Blume–Capel model on the triangular lattice, with J₁, J₂, J₄, h and D

The infinite triangular lattice consists of the integer points (x, y), with metric R² = x² + xy + y². Each site has a spin S = 0 or ±1, and H = Σ J SᵢSⱼ + Σ D Sᵢ² − Σ h Sᵢ, counting each pair once, with couplings labelled by symmetry class.

class | R² | example | pairs per site
1 | 1 | (0,0) to (1,0) | 3
2 | 3 | (0,0) to (1,1) | 3
4 | 7 | (0,0) to (2,1) | 6

Bound the ground-state energy per site, E₀, for (J₁, J₂, J₄, h, D) = (6, 3, 2, 19, 8), (4, 1, 1, 22, 3), (4, 2, −2, 1, 1) and (3, 2, −1, 14, 10).

With spatial averages M = ⟨S⟩, Q = ⟨S²⟩ and C = ⟨SᵢSⱼ⟩, the energy per site is E = 3J₁C₁ + 3J₂C₂ + 6J₄C₄ − hM + DQ. An inequality that holds in every state of a small cluster can be averaged over all the cluster's symmetry images. That makes it a linear constraint on these moments in any configuration, periodic or not. Below, a, b, c, … are the values on a cluster's sites, in order, and brackets give the classes of their pairs. Each step adds a constraint that the last optimum violates, and minimizes E again. The steps were picked from a wider search, with the final certificate known.

For (6, 3, 2, 19, 8), E = −19M + 8Q + 18C₁ + 9C₂ + 12C₄. Term by term, E ≥ −58 at the moments (M, Q, C₁, C₂, C₄) = (1, 0, −1, −1, −1).
On the site a (0,0), the integer N = a has ⟨N⟩ = M and ⟨N²⟩ = Q, so N(N−1) ≥ 0 gives L₁ = −M + Q ≥ 0. It was −1 at the last optimum; now linear programming gives E ≥ −50 at (1, 1, −1, −1, −1).
On (0,0), (1,0) [in class 1], (a+b)(a+b−1) ≥ 0 gives L₂ = −M + Q + C₁ ≥ 0. It was −1; now E ≥ −32 at (1, 1, 0, −1, −1).
On (0,0), (1,1) [in class 2], (a+b)(a+b−1) ≥ 0 gives L₃ = −M + Q + C₂ ≥ 0. It was −1; now E ≥ −31 at (0, 1, −1, −1, −1).
On the 4-site cluster a (2,−1), b (−1,0), c (0,0), d (1,1) [bc in class 1; ac, ad, cd in 2; ab, bd in 4], N = a+b+c+d has ⟨N⟩ = 4M and ⟨N²⟩ = 4Q + 2C₁ + 6C₂ + 4C₄, so N(N−1) ≥ 0 gives L₄ = −2M + 2Q + C₁ + 3C₂ + 2C₄ ≥ 0. It was −4; now E ≥ −19 at (0, 1, −1, 1/3, −1).
On the rhombus a (0,0), b (1,0), c (0,1), d (1,1) [ab, ac, bc, bd, cd in 1; ad in 2], N = a+b+c+d has ⟨N⟩ = 4M and ⟨N²⟩ = 4Q + 10C₁ + 2C₂, so N(N−1) ≥ 0 gives L₅ = −2M + 2Q + 5C₁ + C₂ ≥ 0. It was −8/3; now E ≥ −87/5 at (4/5, 1, −1/5, 3/5, −1).
On the sites of L₄, N = a+b+c+d has ⟨N⟩ = 4M and ⟨N²⟩ = 4Q + 2C₁ + 6C₂ + 4C₄, so (N−1)(N−2) ≥ 0 gives L₆ = 1 − 6M + 2Q + C₁ + 3C₂ + 2C₄ ≥ 0. It was −11/5; now E ≥ −363/28 at (17/28, 1, −5/14, 1, −1).
On a (1,0), b (2,0), c (−1,1), d (0,3), add these lines, whose means follow the arrows:
  −(a + b + c + d) → −4M
  ab → C₁
  ac → C₂
  ad + bc + bd + cd → 4C₄
Over 3⁴ states the least sum is −2, so L₇ = 2 − 4M + C₁ + C₂ + 4C₄ ≥ 0. It was −53/14; now E ≥ −85/16 at (1/4, 1, −11/48, −17/48, −5/48).
On the centred triangle a (1,−1), b (−1,0), c (0,0), d (0,1) [ac, bc, cd in 1; ab, ad, bd in 2], N = a+b+c+d has ⟨N⟩ = 4M and ⟨N²⟩ = 4Q + 6C₁ + 6C₂, so N(N−1) ≥ 0 gives L₈ = −2M + 2Q + 3C₁ + 3C₂ ≥ 0. It was −1/4; now E ≥ −21/4 at (1/4, 3/4, −1/6, −1/6, −1/6).
The certificate is E + 21/4 = (3/4)L₄ + (11/4)L₅ + (1/4)L₆ + (5/2)L₇ + (1/4)L₈, in which no term is negative. From above, a search of periodic cells suggests S = −1 at (0,0); S = 0 at (1,0); otherwise S = +1, with periods (2,0), (0,2) (4-site 2×2 cell). Per cell SᵢSⱼ sums to −2 over 12, −2 over 12 and −4 over 24 pairs, which matches the optimum, so E₀ = −21/4.
Relative to the ordering energy (a uniformly random configuration’s energy minus this one’s), 16/3 + 21/4 = 127/12, the gap went 498%, 423%, 253%, 243%, 130%, 115%, 73%, 0.59%, 0, and dropping one constraint reopens it to 7.1% (L₄), 61% (L₅), 2.4% (L₆), 73% (L₇) or 0.59% (L₈). For general couplings the multipliers are (8J₄ + 3D − 2J₁ − 2J₂ − h)/4 on L₄, (J₁ − 5J₂ + 2J₄ + 2D)/4 on L₅, (h + D − 2J₁ − 2J₂ − 4J₄)/4 on L₆, (J₁ + J₂ + 2J₄ − D)/2 on L₇ and (3J₁ + 9J₂ − 6J₄ − 4D)/4 on L₈. Varying h alone, the proof holds for 18 ≤ h ≤ 22. Below 18 the structure is beaten by S = −1 where y ≡ 0 mod 2; otherwise S = +1 (2-site cell), with moments (0, 1, −1/3, −1/3, −1/3).

For (4, 1, 1, 22, 3), E = −22M + 3Q + 12C₁ + 3C₂ + 6C₄. With L₁ to L₈, E ≥ −74/5 at (1, 1, 0, 4/5, 3/10).
On the sites of L₂, −a − b + ab ≥ −1 in all 3² states, so L₉ = 1 − 2M + C₁ ≥ 0. It was −1; now E ≥ −183/20 at (9/20, 11/20, −1/10, 3/10, −1/10).
On the sites of L₅, N = a+b+c+d has ⟨N⟩ = 4M and ⟨N²⟩ = 4Q + 10C₁ + 2C₂, so (N−1)(N−2) ≥ 0 gives L₁₀ = 1 − 6M + 2Q + 5C₁ + C₂ ≥ 0. It was −4/5; now E ≥ −259/32 at (19/32, 19/32, 3/16, 7/16, −1/16).
On (0,0), (2,1) [in class 4], −a − b + ab ≥ −1 in all 3² states, so L₁₁ = 1 − 2M + C₄ ≥ 0. It was −1/4; now E ≥ −8 at (1/2, 1, 0, 0, 0).
The certificate is E + 8 = (1/16)L₆ + (11/8)L₇ + (27/8)L₉ + (23/16)L₁₀ + (3/8)L₁₁. Take S = −1 at (0,0); otherwise S = +1, with periods (2,0), (0,2) (4-site 2×2 cell). Per cell SᵢSⱼ sums to 0 over 12, 0 over 12 and 0 over 24 pairs, which matches the optimum, so E₀ = −8.
Relative to the ordering energy, 2 + 8 = 10, the gap went 68%, 12%, 0.94%, 0, and dropping one constraint reopens it to 11% (L₇), 0.77% (L₉), 12% (L₁₀) or 0.94% (L₁₁). Dropping just L₆ costs nothing. As C₁ = −(1/8)L₆ + (1/4)L₇ + (1/4)L₉ + (1/8)L₁₀ − (3/4)L₁₁, any configuration within ε of E₀ has −2ε ≤ C₁ ≤ (2/11)ε.

For (4, 2, −2, 1, 1), E = −M + Q + 12C₁ + 6C₂ − 12C₄. With L₁ to L₁₁, E ≥ −22 at (−1, 1, −2/3, −2/3, 1).
On (0,0), (2,1), (1,2) [bc in 1; ab, ac in 4], −ab − ac + bc ≥ −1 in all 3³ states, so L₁₂ = 1 + C₁ − 2C₄ ≥ 0. It was −5/3; now E ≥ −12 at (−1, 1, −2/3, −2/3, 1/6).
On a (2,−1), b (0,0), c (1,0), d (2,0), e (0,1), f (1,1), g (2,1), k (0,2), l (1,2), add:
  5(gl + kl) + 2(cd + ce + cf + df + dg + ef + ek + fg + fk + fl) → 30C₁
  5gk + 3ab + 2(cg + ck + de + dl + el) → 18C₂
  −3(ak + al + bg + bl) → −12C₄
  2(cl + dk + eg) − 3(ag + bk) → 0, in a further class 3, with R² = 4
Over 3⁹ states the least sum is −12, so L₁₃ = 2 + 5C₁ + 3C₂ − 2C₄ ≥ 0. It was −11/3; now E ≥ −8 at (0, 1, 1/2, −1, 3/4).
On (1,0), (3,1), (0,2) [ac in 2; ab, bc in 4], −ab + ac − bc ≥ −1 in all 3³ states, so L₁₄ = 1 + C₂ − 2C₄ ≥ 0. It was −3/2; now E ≥ −51/7 at (1/4, 19/28, −1/7, −1/7, 3/7).
On the sites of L₁₃, add:
  −(c + d + e + f + g + k + l) → −7M
  c² + d² + e² + f² + g² + k² + l² → 7Q
  5(gl + kl) + 2(cd + ce + cf + df + dg + ef + ek + fg + fk + fl) → 30C₁
  5gk + 3ab + 2(cg + ck + de + dl + el) → 18C₂
  −3(ak + al + bg + bl) → −12C₄
  2(cl + dk + eg) − 3(ag + bk) → 0, in class 3
Over 3⁹ states the least sum is −6, so L₁₅ = 6 − 7M + 7Q + 30C₁ + 18C₂ − 12C₄ ≥ 0. It was −3; now E ≥ −48/7 at (1/7, 1, −1/7, −1/7, 3/7).
The certificate is E + 48/7 = (24/7)L₁₂ + (6/7)L₁₃ + (6/7)L₁₄ + (1/7)L₁₅. Take S = −1 where 2x − y ≡ 0, 1, 3 mod 7; otherwise S = +1 (7-site √7×√7 cell). Per cell SᵢSⱼ sums to −3 over 21, −3 over 21 and 18 over 42 pairs, which matches the optimum, so E₀ = −48/7.
Relative to the ordering energy, 2/3 + 48/7 = 158/21, the gap went 201%, 68%, 15%, 5.7%, 0, and dropping one constraint reopens it to 71% (L₁₂), 15% (L₁₃), 15% (L₁₄) or 5.7% (L₁₅). The simpler choice of S = −1 where x − y ≡ 0, 1 mod 4; otherwise S = +1 (4-site cell) has moments (0, 1, −1/3, 1/3, 1/3), so the certificate's nonzero terms are L₁₃ = 2/3, L₁₄ = 2/3 and L₁₅ = 5, and it lies (6/7)·(2/3) + (6/7)·(2/3) + (1/7)·5 = 13/7 above the lower bound.

For (3, 2, −1, 14, 10), E = −14M + 10Q + 9C₁ + 6C₂ − 6C₄. With L₁ to L₁₅, E ≥ −4 at (1/4, 1/4, 0, 0, 1/2).
On the sites of L₁₄, (a−b+c)(a−b+c−1) ≥ 0 gives L₁₆ = −M + 3Q + 2C₂ − 4C₄ ≥ 0. It was −3/2; now E ≥ −7/4 at (1/4, 1/4, 0, 0, 1/8).
On a (2,−1), b (0,0), c (1,0), d (2,0), e (0,1), f (1,1), g (2,1), k (0,2), l (1,2) [ac, ad, bc, be, cd, ce, cf, df, dg, ef, ek, fg, fk, fl, gl, kl in 1; ab, af, bf, cg, ck, de, dl, el, gk in 2; ae, ag, bd, bk, cl, dk, eg in 3; ak, al, bg, bl in 4], N = c+d+e+f+g+k+2l−a−b has ⟨N⟩ = 6M and ⟨N²⟩ = 12Q + 22C₁ + 14C₂ − 12C₄, so (N−1)(N−2) ≥ 0 gives L₁₇ = 1 − 9M + 6Q + 11C₁ + 7C₂ − 6C₄ ≥ 0. It was −1/2; now E ≥ −123/73 at (30/73, 30/73, 9/73, 2/73, 16/73).
On a cluster of 9 sites, optimized weights (not listed), checked on all 3⁹ states, give L₁₈ = 12 − 73M + 29Q + 60C₁ + 36C₂ − 24C₄ ≥ 0. It was −216/73; now E ≥ −3/2 at (3/10, 3/10, 0, 1/5, 1/4).
On the sites of L₁₂, (b+c−a)(b+c−a−1) ≥ 0 gives L₁₉ = −M + 3Q + 2C₁ − 4C₄ ≥ 0. It was −2/5; now E ≥ −10/7 at (2/7, 2/7, 1/21, 1/21, 1/6).
The certificate is E + 10/7 = (453/112)L₁ + (5/14)L₁₆ + (1/4)L₁₇ + (11/112)L₁₈ + (5/28)L₁₉. Take S = +1 where 2x − y ≡ 0, 3 mod 7; otherwise S = 0 (7-site √7×√7 cell). Per cell SᵢSⱼ sums to 1 over 21, 1 over 21 and 7 over 42 pairs, which matches the optimum, so E₀ = −10/7.
Relative to the ordering energy, 20/3 + 10/7 = 170/21, the gap went 32%, 4.0%, 3.2%, 0.88%, 0, and dropping one constraint reopens it to 5.0% (L₁), 0.88% (L₁₆), 0.88% (L₁₇), 3.2% (L₁₈) or 0.88% (L₁₉). The simpler choice of S = +1 at (0,0); otherwise S = 0, with periods (2,0), (0,2) (4-site 2×2 cell) has moments (1/4, 1/4, 0, 0, 0), so the certificate's nonzero terms are L₁₆ = 1/2, L₁₇ = 1/4, L₁₈ = 1 and L₁₉ = 1/2, and it lies (5/14)·(1/2) + (1/4)·(1/4) + (11/112)·1 + (5/28)·(1/2) = 3/7 above the lower bound.

The searches whose results were kept took 2 s.